Sturmian bounds for H₇⁶⁺ as a pentagonal bipyramid

Nuclei 1–5 (charge 1) are at height z = 0, 1.7 from the z axis, at azimuths 0°, 72°, …, 288°; nucleus 6 (charge 1) is at (0,0,1.6); nucleus 7 (charge 1) is at (0,0,−1.6). They are held fixed. An electron in ℝ³, at distances r₁, …, r₇ from them, has H = −½Δ − 1/r₁ − … − 1/r₇ in atomic units. We enclose its ground energy E.

Bounds are rounded outwards (lower ones down, upper ones up), and the ratios Mv/v up for E's lower bound and down for its upper one. Gaps and percentages of −E come from the printed bounds.

The point group D₅h makes the sites within {1–5} and {6,7} equivalent. The table gives the distances Rᵢⱼ, the potential of the other charges Zⱼ, and ⟨H⟩ (rounded up) in each nucleus's own 1s orbital. Distances, overlaps and matrices are shown rounded, but used unrounded.
site | to 1 | to 2 | to 3 | to 4 | to 5 | to 6 | to 7 | Σ Zⱼ/Rᵢⱼ | 1s energy
1 | 0 | 1.998 | 3.23 | 3.23 | 1.998 | 2.33 | 2.33 | 2.48 | −2.88
6 | 2.33 | 2.33 | 2.33 | 2.33 | 2.33 | 0 | 3.2 | 2.45 | −2.88
Site 1 gives E ≤ −2.88, and merging all 7 units of charge gives E ≥ −24.5.

In the inner product of −½Δ + k²/2, k/rᵢ = Σₙ Pᵢₙ/n, where Pᵢₙ projects on the n² Sturmians of shell n about site i (hydrogen orbitals, all with exponent k). So H ≥ −k²/2 exactly when K = Σ ZᵢPᵢₙ/n is at most k (Birman–Schwinger). Past shell N, replacing 1/n by 1/(N+1) raises K and gives a lower bound on E, while replacing it by 0 gives an upper bound. As Σₙ Pᵢₙ = 1, either leaves a finite matrix.

For N = 1, K ≤ 3.5 + ½Σ ZᵢPᵢ₁, and that sum's nonzero eigenvalues are those of Mᵢⱼ = S(Rᵢⱼ)Zⱼ, with the overlap S(R) = (1+kR)e^(−kR). For a positive v, the top one lies between the least and greatest (Mv)ᵢ/vᵢ (Collatz–Wielandt). At k = 4.1, S(1.998) = 0.0025, S(2.33) = 0.00074 and the rest are under 0.0005. With v = 1 the greatest ratio is 1.007. So K ≤ 3.5 + 1.007/2 ≤ 4.1, and E ≥ −8.405.
For the upper bound, K ≥ Σ ZᵢPᵢ₁. At k = 1.6, S(1.998) = 0.172, S(2.33) = 0.113, S(3.2) = 0.037 and S(3.23) = 0.035. Here are M, with its columns summed over equivalent sites, and a v:
M | 1–5 | 6,7 | v | Mv/v
1 | 1.413 | 0.226 | 1 | 1.639
6 | 0.565 | 1.037 | 1 | 1.601
So K reaches 1.601 ≥ 1.6, and E ≤ −1.28.

For N = 2, K ≤ 7/3 + Σ Zᵢ(2Pᵢ₁/3 + Pᵢ₂/6). The ground state is positive, hence symmetric, which leaves 6 functions: the 1s, the 2s and the 2p that points away from the centroid, each summed over equivalent sites and divided by the root of their number. With w = kR, overlaps along a bond are e^(−w) times −2w²/3 (1s, 2s), 1+w−2w²/3+w³/3 (2s, 2s), 2w(1+w)/3 (1s, facing 2p), w(1+w−w²)/3 (2s, facing 2p), 1+w−w³/3 (parallel 2pσ) and 1+w+w²/3 (2pπ). At k = 3.1, let G be the Gram matrix, and d be 3.1 − 7/3 divided by 2Zᵢ/3 or Zᵢ/6. Then G ≤ diag(d) proves K ≤ k.
G | 1s on 1–5 | 2s on 1–5 | 2p on 1–5 | 1s on 6,7 | 2s on 6,7 | 2p on 6,7 | d
1s on 1–5 | 1.030 | −0.110 | −0.077 | 0.019 | −0.079 | −0.062 | 1.15
2s on 1–5 | −0.110 | 1.273 | 0.180 | −0.079 | 0.227 | 0.166 | 4.6
2p on 1–5 | −0.077 | 0.180 | 1.181 | −0.066 | 0.176 | 0.163 | 4.6
1s on 6,7 | 0.019 | −0.079 | −0.066 | 1.001 | −0.003 | −0.004 | 1.15
2s on 6,7 | −0.079 | 0.227 | 0.176 | −0.003 | 1.013 | 0.014 | 4.6
2p on 6,7 | −0.062 | 0.166 | 0.163 | −0.004 | 0.014 | 1.015 | 4.6
diag(d) − G has the positive pivots 0.120, 3.23, 3.35, 0.141, 3.48 and 3.52, so E ≥ −4.805.

More shells, with k tuned, give these bounds in interval arithmetic. Only functions invariant under D₅h are needed, as the ground state is positive.
N | functions | tail 7/(N+1) | lower | upper | gap/(−E) | time
1 | 2 | 7/2 | −8.02 | −1.30 | 191% | 20 ms
2 | 6 | 7/3 | −4.63 | −2.08 | 72% | 20 ms
3 | 13 | 7/4 | −3.72 | −2.86 | 24% | 10 ms
4 | 23 | 7/5 | −3.58 | −3.34 | 6.8% | 10 ms
6 | 56 | 1 | −3.536 | −3.501 | 0.99% | 20 ms
8 | 112 | 7/9 | −3.528 | −3.513 | 0.43% | 30 ms
12 | 312 | 7/13 | −3.5243 | −3.5203 | 0.11% | 0.1 s
16 | 668 | 7/17 | −3.5235 | −3.5216 | 0.054% | 0.5 s
20 | 1225 | 1/3 | −3.5232 | −3.5221 | 0.031% | 1.5 s
From N = 12 to 20 the gap falls like N^−2.5. The upper bound passes site 1's −2.88 by N = 4. An uncertified Ritz calculation in 337 Gaussians gives −3.5227.

A cut only misprices the weight beyond it. Here, uncertified, are the N = 20 trial state's weights ⟨Pᵢₙ⟩ in percent, the Gaussians' ⟨1/rᵢ⟩ = −∂E/∂Zᵢ, and the same derivative of the N = 2 lower bound.
site | n=1 | 2 | 3 | 4 | 5 | n>5 | ⟨1/rᵢ⟩ | at N=2
1 | 8.4 | 19.4 | 31.3 | 26.8 | 9.8 | 4.3 | 0.582 | 1.24
6 | 8.4 | 20.0 | 33.3 | 27.8 | 7.7 | 2.8 | 0.590 | 1.13
So ⟨−½Δ⟩ ≈ −3.523 + 5×0.582 + 2×0.590 ≈ 0.57. Cutting only some sites from 16 shells to 2 drops the lower bound from −3.524 to −4.075 for {1–5} (16% of −E) and −3.667 for {6,7} (4.1%).

Changing the charge of {6,7}, at N = 16:
charge | E
0.25 | [−2.6984, −2.6965]
0.5 | [−2.9626, −2.9608]
0.75 | [−3.2366, −3.2348]
1 | [−3.5235, −3.5216]
1.25 | [−3.8289, −3.8262]
1.5 | [−4.1628, −4.1580]
E is concave in it, with slope −2⟨1/r₆⟩. So the chords from 1 to 0.75 and 1.25 prove 0.57 ≤ ⟨1/r₆⟩ ≤ 0.615.